CH₃⁸⁺ as an irregular cluster: a lower bound from the local energy, built term by term

An electron moves around these fixed nuclei, with positions (x, y, z) in bohr:
  1: charge 6 at (0, −0.01, 0)
  2: charge 1 at (−0.33, 0.78, 0)
  3: charge 1 at (0.21, 0.46, 0.32)
  4: charge 1 at (0.88, 0.57, −0.01)
E is the ground-state energy. In atomic units, without the constant repulsion between the nuclei, H = −∇²/2 + V, where V is the sum over the nuclei of −(charge)/(distance from the nucleus). Write Δ for ∇².
A variational calculation with many Gaussians gives E ≈ −21.795 (computed). The task is to prove a lower bound without a basis set.

Terms that are alike share a coefficient, and are written as sums:
  Σ is over all the nuclei
  Σ_A is over nucleus 1
  Σ_B is over nucleus 2
  Σ_C is over nucleus 3
  Σ_D is over nucleus 4
  Σ_K is over the pair (1, 3), 0.61 apart
  Σ_L is over the pair (2, 3), 0.70 apart
  Σ_M is over the pair (3, 4), 0.75 apart
  Σ_N is over the pair (1, 2), 0.86 apart
  Σ_O is over the pair (1, 4), 1.1 apart
  Σ_T is over the triple (1, 2, 3)
Inside a sum, a, b and d are the electron's distances from the first, second and third nucleus. So |∇a| = 1 and Δa = 2/a, and c = ∇a·∇b is the cosine of the angle between the directions to the two nuclei. Also r² = x² + y² + z².

The local energy of φ = exp(−S) is
  W = Hφ/φ = V + ΔS/2 − |∇S|²/2.
For any state ψ, integration by parts gives ⟨ψ|H − W|ψ⟩ = ∫|∇ψ − ψ∇φ/φ|²/2 ≥ 0, so E ≥ inf W (Barta's inequality). Here S must be finite inside the region. It may have cusps, but no kink across a surface, which would add a delta function to W. W is concave in the coefficients of S, so optimizing them is a convex problem with one constraint for each configuration, and only a few constraints are active. Adding a multiple of f to S changes W at the rate Δf/2 − ∇S·∇f. It can raise the best bound by at most its coefficient times the sum of these rates, weighted by the active constraints' Lagrange multipliers. Limits are for ε → 0⁺. Where W diverges, the constraint is that its leading coefficient is not negative, and the rates are those of that coefficient. The rates use the printed coefficients. Multipliers and optimized values are only computed. The multipliers add up to 1, apart from those where W diverges, and negligible ones are left out. “Proved” means that W ≥ the bound was verified for all configurations by interval arithmetic on boxes, with 1/r as a coordinate far away, and with each pole bounded through its coefficient. Proved bounds are rounded down, and the gaps and their percentages come from the bounds and E as printed.

Start with S = α Σ_A(a) + β Σ_B(a) + γ Σ_C(a) + δ Σ_D(a), a product of orbitals on all the nuclei. W's poles at the nuclei must not be negative, so α ≥ 6, β ≥ 1, γ ≥ 1 and δ ≥ 1. But far away all the ∇a are parallel, so |∇S|² tends to at least 81, and the best bound is only −81/2. S needs each cusp only near its own nucleus.

Each new term comes from a scan of simple ones, with additive constants sized from the variational calculation. Every candidate in turn is added, with all the coefficients roughly optimized, and one is picked by how close its bound comes to the computed E, with a penalty for a long formula. The other candidates shown are sampled afterwards, favouring those that gain, but leaving out any that beat it or nearly tie. Pairs of the candidates shown are tried too, though some may be skipped. A pair is kept only if it looks clearly better than those tried that include the term picked and have no tiny coefficient. The search also tries dropping a term that it added earlier. These tries are reported only when they are adopted.

Round 1. About 460 candidates are tried for a term ηf, including these:
  f = Σ_M(ab/(a + b)), Δf = Σ_M(2a/(b(a + b)) + 2b/(a(a + b)) + 2c/(a + b) − 2a(2 + c)/(a + b)² − 2b(2 + c)/(a + b)² + 4ab(1 + c)/(a + b)³).
  f = Σ_T(abd/(a + b + d)²).
  f = ln(0.03 Σ_A(exp(−3a)) + Σ_B(exp(−3a)) + Σ_C(exp(−3a)) + Σ_D(exp(−3a))).
  f = ln(Σ(a)), for which, with m for the sum, ∇m = Σ((1)∇a), Δm = Σ(2/a) and Δf = Δm/m − |∇m|²/m².
  f = Σ_B(√(0.1 + a²)), Δf = Σ_B(3/√(0.1 + a²) − a²/((0.1 + a²)√(0.1 + a²))).
  f = ln(10 Σ_A(exp(−3a)) + Σ_B(exp(−3a)) + Σ_C(exp(−3a)) + Σ_D(exp(−3a))).
With all the coefficients optimized again:
  f | best η | bound
  Σ_M(ab/(a + b)) | 2.0 | −30.42
  Σ_T(abd/(a + b + d)²) | 6.4 | −26.75
  ln(0.03 Σ_A(exp(−3a)) + Σ_B(exp(−3a)) + Σ_C(exp(−3a)) + Σ_D(exp(−3a))) | −0.55 | −26.87
  ln(Σ(a)) | 1.8 | −36.47
  Σ_B(√(0.1 + a²)) | −0.48 | −36.87
  ln(10 Σ_A(exp(−3a)) + Σ_B(exp(−3a)) + Σ_C(exp(−3a)) + Σ_D(exp(−3a))) | −0.98 | −22.00
Keep ln(10 Σ_A(exp(−3a)) + Σ_B(exp(−3a)) + Σ_C(exp(−3a)) + Σ_D(exp(−3a))), so that S = α Σ_A(a) + β Σ_B(a) + γ Σ_C(a) + δ Σ_D(a) + η ln(10 Σ_A(exp(−3a)) + Σ_B(exp(−3a)) + Σ_C(exp(−3a)) + Σ_D(exp(−3a))).
With η = −0.94, δ = 0.02, γ = 0.04, β = 0.03 and α = 3.29, E ≥ −22.02 is proved, which leaves a gap of 0.23 to the computed E.
At the optimum, the active constraints are:
  (1) (−0.029, −0.106, −0.014), 0.10 from nucleus 1: multiplier 0.39
  (2) (0.11, 0.23, −0.12), 0.29 from nucleus 1: multiplier 0.37
  (3) (−0.06, 0.08, 0.25), 0.27 from nucleus 1: multiplier 0.24

Round 2. About 450 candidates are tried for a term ζf, including these:
  f = Σ_K(ln(a + b)), Δf = Σ_K(2/(a(a + b)) + 2/(b(a + b)) − 2(1 + c)/(a + b)²).
  f = Σ_N(ln(0.05 + ab)), Δf = Σ_N(2a/(b(0.05 + ab)) + 2b/(a(0.05 + ab)) + 2c/(0.05 + ab) − a²/(0.05 + ab)² − b²/(0.05 + ab)² − 2abc/(0.05 + ab)²).
  f = Σ_K(1/(a + b)), Δf = Σ_K(−2/(a(a + b)²) − 2/(b(a + b)²) + 4(1 + c)/(a + b)³).
  f = Σ_L(ln(a + b)), Δf = Σ_L(2/(a(a + b)) + 2/(b(a + b)) − 2(1 + c)/(a + b)²).
  f = ln(Σ_A(exp(−5a)) + 30 Σ_B(exp(−5a)) + Σ_C(exp(−5a)) + Σ_D(exp(−5a))).
One more from the sample is left out, because its weighted sum of rates is unreliable.
With all the coefficients optimized again:
  f | rates at (1), (2), (3) | weighted sum | best ζ | bound
  Σ_K(ln(a + b)) | −3.8, −1.5, 0.47 | −1.9 | −0.055 | −21.921
  Σ_N(ln(0.05 + ab)) | 2.0, −7.6, −9.9 | −4.4 | −0.0026 | −21.991
  Σ_K(1/(a + b)) | 8.5, 3.7, 1.1 | 4.9 | 0.019 | −21.936
  Σ_L(ln(a + b)) | −5.7, 3.6, 3.1 | −0.15 | no gain (meaning under about 1% of what is left to gain)
  ln(Σ_A(exp(−5a)) + 30 Σ_B(exp(−5a)) + Σ_C(exp(−5a)) + Σ_D(exp(−5a))) | −4.3, −3.9, 2.9 | −2.4 | −0.0034 | −21.997
Keep Σ_K(ln(a + b)), so that S = α Σ_A(a) + β Σ_B(a) + γ Σ_C(a) + δ Σ_D(a) + η ln(10 Σ_A(exp(−3a)) + Σ_B(exp(−3a)) + Σ_C(exp(−3a)) + Σ_D(exp(−3a))) + ζ Σ_K(ln(a + b)).
With ζ = −0.056, η = −0.92, δ = 0.02, γ = 0.127, β = 0.028 and α = 3.41, E ≥ −21.927 is proved, which leaves a gap of 0.13.
At the optimum, the active constraints are:
  (1) (−0.043, −0.111, −0.045), 0.12 from nucleus 1: multiplier 0.4
  (2) (0.06, 0.19, −0.3), 0.37 from nucleus 1: multiplier 0.3
  (3) (0.07, 0.16, 0.12), 0.22 from nucleus 1: multiplier 0.3
  (4) (ε, −0.01, 0), on nucleus 1: εW → α − 2.92η + 1.65ζ − 6 (to three digits), multiplier 0.41

Round 3. About 450 candidates are tried for a term κf, including these:
  f = Σ_N(ln(a + b)), Δf = Σ_N(2/(a(a + b)) + 2/(b(a + b)) − 2(1 + c)/(a + b)²).
  f = Σ_L((a − b)⁴), Δf = Σ_L(8(a − b)³/a − 8(a − b)³/b + 24(1 − c)(a − b)²).
  f = Σ_K((a − b)³), Δf = Σ_K(−6a²/b + 30a + 6b²/a − 30b − 12ac + 12bc).
One more from the sample is left out, because its weighted sum of rates is unreliable.
With all the coefficients optimized again:
  f | rates at (1), (2), (3), (4) | weighted sum | best κ | bound
  Σ_N(ln(a + b)) | −2.6, −2.6, 1.8, 1.2 | −0.79 | −0.044 | −21.889
  Σ_L((a − b)⁴) | 0.24, 0.037, 0.10, 0 | 0.14 | 0.019 | −21.920
  Σ_K((a − b)³) | 7.6, −1.5, −2.8, 1.1 | 2.2 | 0.012 | −21.906
Keep Σ_N(ln(a + b)), so that S = α Σ_A(a) + β Σ_B(a) + γ Σ_C(a) + δ Σ_D(a) + η ln(10 Σ_A(exp(−3a)) + Σ_B(exp(−3a)) + Σ_C(exp(−3a)) + Σ_D(exp(−3a))) + ζ Σ_K(ln(a + b)) + κ Σ_N(ln(a + b)).
With κ = −0.044, ζ = −0.04, η = −0.94, δ = 0.022, γ = 0.101, β = 0.072 and α = 3.375, E ≥ −21.893 is proved, which leaves a gap of 0.098.
At the optimum, the active constraints are:
  (1) (−0.03, −0.15, −0.05), 0.15 from nucleus 1: multiplier 0.386
  (2) (−0.01, 0.2, 0.07), 0.22 from nucleus 1: multiplier 0.32
  (3) (0.11, 0.17, −0.29), 0.36 from nucleus 1: multiplier 0.17
  (4) (0.28, −0.14, 0.16), 0.35 from nucleus 1: multiplier 0.12
  (5) (0.25, 0.57, 0.39), 0.14 from nucleus 3: multiplier 0.004
  (6) (ε, −0.01, 0), on nucleus 1: εW → α − 2.92η + 1.65ζ + 1.17κ − 6 (to three digits), multiplier 1.1

Round 4. About 450 candidates are tried for a term νf, including these:
  f = Σ_L((a − b)³), Δf = Σ_L(−6a²/b + 30a + 6b²/a − 30b − 12ac + 12bc).
  f = Σ_O(a/(0.5 + b)), Δf = Σ_O(2/(a(0.5 + b)) − 2a/(b(0.5 + b)²) − 2c/(0.5 + b)² + 2a/(0.5 + b)³).
  f = ln(2 Σ_A(exp(−6a)) + Σ_B(exp(−6a)) + Σ_C(exp(−6a)) + Σ_D(exp(−6a))).
  f = Σ_L(a/(0.5 + b)), Δf = Σ_L(2/(a(0.5 + b)) − 2a/(b(0.5 + b)²) − 2c/(0.5 + b)² + 2a/(0.5 + b)³).
  f = ln(Σ_A(exp(−5a)) + Σ_B(exp(−5a)) + 0.5 Σ_C(exp(−5a)) + Σ_D(exp(−5a))).
  f = ln(Σ(exp(−3a))), for which, with m for the sum, ∇m = Σ((−3 exp(−3a))∇a), Δm = Σ((9 − 6/a) exp(−3a)) and Δf = Δm/m − |∇m|²/m².
  f = Σ_N(1/(0.05 + ab)), Δf = Σ_N(−2a/(b(0.05 + ab)²) − 2b/(a(0.05 + ab)²) − 2c/(0.05 + ab)² + 2a²/(0.05 + ab)³ + 2b²/(0.05 + ab)³ + 4abc/(0.05 + ab)³).
With all the coefficients optimized again:
  f | rates at (1), (2), (3), (4), (5), (6) | weighted sum | best ν | bound
  Σ_L((a − b)³) | 0.50, 1.1, 0.42, −2.0, 0.44, 0 | 0.38 | 0.0083 | −21.888
  Σ_O(a/(0.5 + b)) | 0.21, −0.82, −2.4, −2.3, −3.9, 0.64 | −0.18 | −0.15 | −21.880
  ln(2 Σ_A(exp(−6a)) + Σ_B(exp(−6a)) + Σ_C(exp(−6a)) + Σ_D(exp(−6a))) | −1.8, 8.1, 20, 20, −5.0, −5.9 | 1.2 | 0.033 | −21.868
  Σ_L(a/(0.5 + b)) | −0.32, 2.1, 1.5, −3.0, −1.4, 0 | 0.44 | 0.014 | −21.886
  ln(Σ_A(exp(−5a)) + Σ_B(exp(−5a)) + 0.5 Σ_C(exp(−5a)) + Σ_D(exp(−5a))) | −0.76, 5.1, 16, 16, −1.0, −4.8 | 0.69 | 0.071 | −21.858
  ln(Σ(exp(−3a))) | 2.32, −2.54, 7.35, 8.00, −0.0852, −2.34 | −0.28 | −0.016 | −21.886
  Σ_N(1/(0.05 + ab)) | 140, 38, 41, 46, 17, −340 | −300 | −0.000026 | −21.886
Keep ln(Σ_A(exp(−5a)) + Σ_B(exp(−5a)) + 0.5 Σ_C(exp(−5a)) + Σ_D(exp(−5a))), so that S = α Σ_A(a) + β Σ_B(a) + γ Σ_C(a) + δ Σ_D(a) + η ln(10 Σ_A(exp(−3a)) + Σ_B(exp(−3a)) + Σ_C(exp(−3a)) + Σ_D(exp(−3a))) + ζ Σ_K(ln(a + b)) + κ Σ_N(ln(a + b)) + ν ln(Σ_A(exp(−5a)) + Σ_B(exp(−5a)) + 0.5 Σ_C(exp(−5a)) + Σ_D(exp(−5a))).
With ν = 0.07, κ = −0.04, ζ = −0.04, η = −1.32, δ = 0.014, γ = 0.0892, β = 0.0613 and α = 2.597, E ≥ −21.861 is proved, which leaves a gap of 0.066.
At the optimum, the active constraints are:
  (1) (0.011, −0.157, −0.061), 0.16 from nucleus 1: multiplier 0.4
  (2) (−0.01, 0.18, 0.07), 0.20 from nucleus 1: multiplier 0.35
  (3) (0.14, −0.16, −0.09), 0.22 from nucleus 1: multiplier 0.16
  (4) (−0.16, 0.37, −0.12), 0.43 from nucleus 1: multiplier 0.07
  (5) (0.09, 0.07, −0.27), 0.30 from nucleus 1: multiplier 0.02
  (6) (ε, −0.01, 0), on nucleus 1: εW → α − 2.92η + 1.65ζ + 1.17κ − 4.79ν − 6 (to three digits), multiplier 0.78

Round 5. About 450 candidates are tried for a term τf, including these:
  f = ln(Σ_A(exp(−5a)) + Σ_B(exp(−5a)) + Σ_C(exp(−5a)) + 10 Σ_D(exp(−5a))).
  f = ln(Σ_A(exp(−8a)) + Σ_B(exp(−8a)) + Σ_C(exp(−8a)) + 30 Σ_D(exp(−8a))).
  f = Σ_K(ab/(0.05 + a + b)), Δf = Σ_K(2a/(b(0.05 + a + b)) + 2b/(a(0.05 + a + b)) + 2c/(0.05 + a + b) − 2a(2 + c)/(0.05 + a + b)² − 2b(2 + c)/(0.05 + a + b)² + 4ab(1 + c)/(0.05 + a + b)³).
  f = Σ_O(1/(a + b)), Δf = Σ_O(−2/(a(a + b)²) − 2/(b(a + b)²) + 4(1 + c)/(a + b)³).
  f = Σ_T(ln(a² + b² + d²)).
  f = Σ_B(ln(0.1 + a²)), Δf = Σ_B(6/(0.1 + a²) − 4a²/(0.1 + a²)²).
  f = Σ_N(1/(a² + b²)), Δf = Σ_N(−12/(a² + b²)² + 8a²/(a² + b²)³ + 8b²/(a² + b²)³ + 16abc/(a² + b²)³).
With all the coefficients optimized again:
  f | rates at (1), (2), (3), (4), (5), (6) | weighted sum | best τ | bound
  ln(Σ_A(exp(−5a)) + Σ_B(exp(−5a)) + Σ_C(exp(−5a)) + 10 Σ_D(exp(−5a))) | 2.6, 2.5, 11, 6.2, 13, −4.5 | 0.86 | 0.0047 | −21.856
  ln(Σ_A(exp(−8a)) + Σ_B(exp(−8a)) + Σ_C(exp(−8a)) + 30 Σ_D(exp(−8a))) | 0.36, 13, 16, 21, 25, −7.9 | 3.1 | 0.0015 | −21.855
  Σ_K(ab/(0.05 + a + b)) | −0.52, −0.92, −1.5, −1.5, −1.8, 0.92 | −0.19 | −0.0087 | −21.857
  Σ_O(1/(a + b)) | 2.9, −0.52, 1.8, 2.5, 1.4, −0.90 | 0.77 | 0.023 | −21.846
  Σ_T(ln(a² + b² + d²)) | −11, 22, −9.6, 6.0, −4.2, 0 | 2.1 | 0.0032 | −21.854
  Σ_B(ln(0.1 + a²)) | −9.17, 13.6, −8.82, 19.2, −1.44, 0 | 1.0 | 0.0069 | −21.854
  Σ_N(1/(a² + b²)) | 12, −30, 10, −31, 6.4, 0 | −6.1 | −0.0014 | −21.853
Keep Σ_O(1/(a + b)), so that S = α Σ_A(a) + β Σ_B(a) + γ Σ_C(a) + δ Σ_D(a) + η ln(10 Σ_A(exp(−3a)) + Σ_B(exp(−3a)) + Σ_C(exp(−3a)) + Σ_D(exp(−3a))) + ζ Σ_K(ln(a + b)) + κ Σ_N(ln(a + b)) + ν ln(Σ_A(exp(−5a)) + Σ_B(exp(−5a)) + 0.5 Σ_C(exp(−5a)) + Σ_D(exp(−5a))) + τ Σ_O(1/(a + b)).
With τ = 0.023, ν = 0.07, κ = −0.037, ζ = −0.034, η = −1.34, δ = 0.032, γ = 0.078, β = 0.059 and α = 2.546, E ≥ −21.849 is proved, which leaves a gap of 0.054.
At the optimum, the active constraints are:
  (1) (−0.05, −0.18, −0.01), 0.18 from nucleus 1: multiplier 0.31
  (2) (0.102, −0.143, 0.219), 0.28 from nucleus 1: multiplier 0.23
  (3) (0.08, 0.19, −0.17), 0.27 from nucleus 1: multiplier 0.19
  (4) (0.07, 0.18, 0.03), 0.20 from nucleus 1: multiplier 0.19
  (5) (−0.2, 0.35, −0.11), 0.43 from nucleus 1: multiplier 0.08
  (6) (ε, −0.01, 0), on nucleus 1: εW → α − 2.92η + 1.65ζ + 1.17κ − 4.79ν − 0.9τ − 6 (to three digits), multiplier 1.6

Round 6. About 450 candidates are tried for a term ξf, including these:
  f = ln(0.2 Σ_A(exp(−5a)) + Σ_B(exp(−5a)) + Σ_C(exp(−5a)) + Σ_D(exp(−5a))).
  f = ln(Σ(exp(−3a))).
  f = Σ_K(ln(0.1 + (a − b)²)), Δf = Σ_K(4(a − b)/(a(0.1 + (a − b)²)) − 4(a − b)/(b(0.1 + (a − b)²)) + 4(1 − c)/(0.1 + (a − b)²) + 8(a − b)²(c − 1)/(0.1 + (a − b)²)²).
  f = Σ_K(1/(a² + b²)), Δf = Σ_K(−12/(a² + b²)² + 8a²/(a² + b²)³ + 8b²/(a² + b²)³ + 16abc/(a² + b²)³).
One more from the sample is left out, because its weighted sum of rates is unreliable.
With all the coefficients optimized again:
  f | rates at (1), (2), (3), (4), (5), (6) | weighted sum | best ξ | bound
  ln(0.2 Σ_A(exp(−5a)) + Σ_B(exp(−5a)) + Σ_C(exp(−5a)) + Σ_D(exp(−5a))) | 8.7, 12, 6.1, −9.8, −8.2, −3.7 | −1.8 | −0.0078 | −21.838
  ln(Σ(exp(−3a))) | 4.57, 7.16, 3.85, −2.93, 0.948, −2.34 | −0.43 | −0.032 | −21.836
  Σ_K(ln(0.1 + (a − b)²)) | −10, 6.3, 10, 31, 12, −2.6 | 2.9 | 0.00088 | −21.844
  Σ_K(1/(a² + b²)) | 27.8, 21.1, 16.2, −123, 23.2, 0 | −5.0 | no gain
Keep ln(Σ(exp(−3a))), so that S = α Σ_A(a) + β Σ_B(a) + γ Σ_C(a) + δ Σ_D(a) + η ln(10 Σ_A(exp(−3a)) + Σ_B(exp(−3a)) + Σ_C(exp(−3a)) + Σ_D(exp(−3a))) + ζ Σ_K(ln(a + b)) + κ Σ_N(ln(a + b)) + ν ln(Σ_A(exp(−5a)) + Σ_B(exp(−5a)) + 0.5 Σ_C(exp(−5a)) + Σ_D(exp(−5a))) + τ Σ_O(1/(a + b)) + ξ ln(Σ(exp(−3a))).
With ξ = −0.03, τ = 0.02, ν = 0.06, κ = −0.04, ζ = −0.036, η = −1.12, δ = 0.03, γ = 0.077, β = 0.0593 and α = 3.074, E ≥ −21.841 is proved, which leaves a gap of 0.046.

In all, S = 3.074 Σ_A(a) + 0.0593 Σ_B(a) + 0.077 Σ_C(a) + 0.03 Σ_D(a) − 1.12 ln(10 Σ_A(exp(−3a)) + Σ_B(exp(−3a)) + Σ_C(exp(−3a)) + Σ_D(exp(−3a))) − 0.036 Σ_K(ln(a + b)) − 0.04 Σ_N(ln(a + b)) + 0.06 ln(Σ_A(exp(−5a)) + Σ_B(exp(−5a)) + 0.5 Σ_C(exp(−5a)) + Σ_D(exp(−5a))) + 0.02 Σ_O(1/(a + b)) − 0.03 ln(Σ(exp(−3a)))
gives E ≥ −21.841. The gap is 0.21% of the binding energy, −E.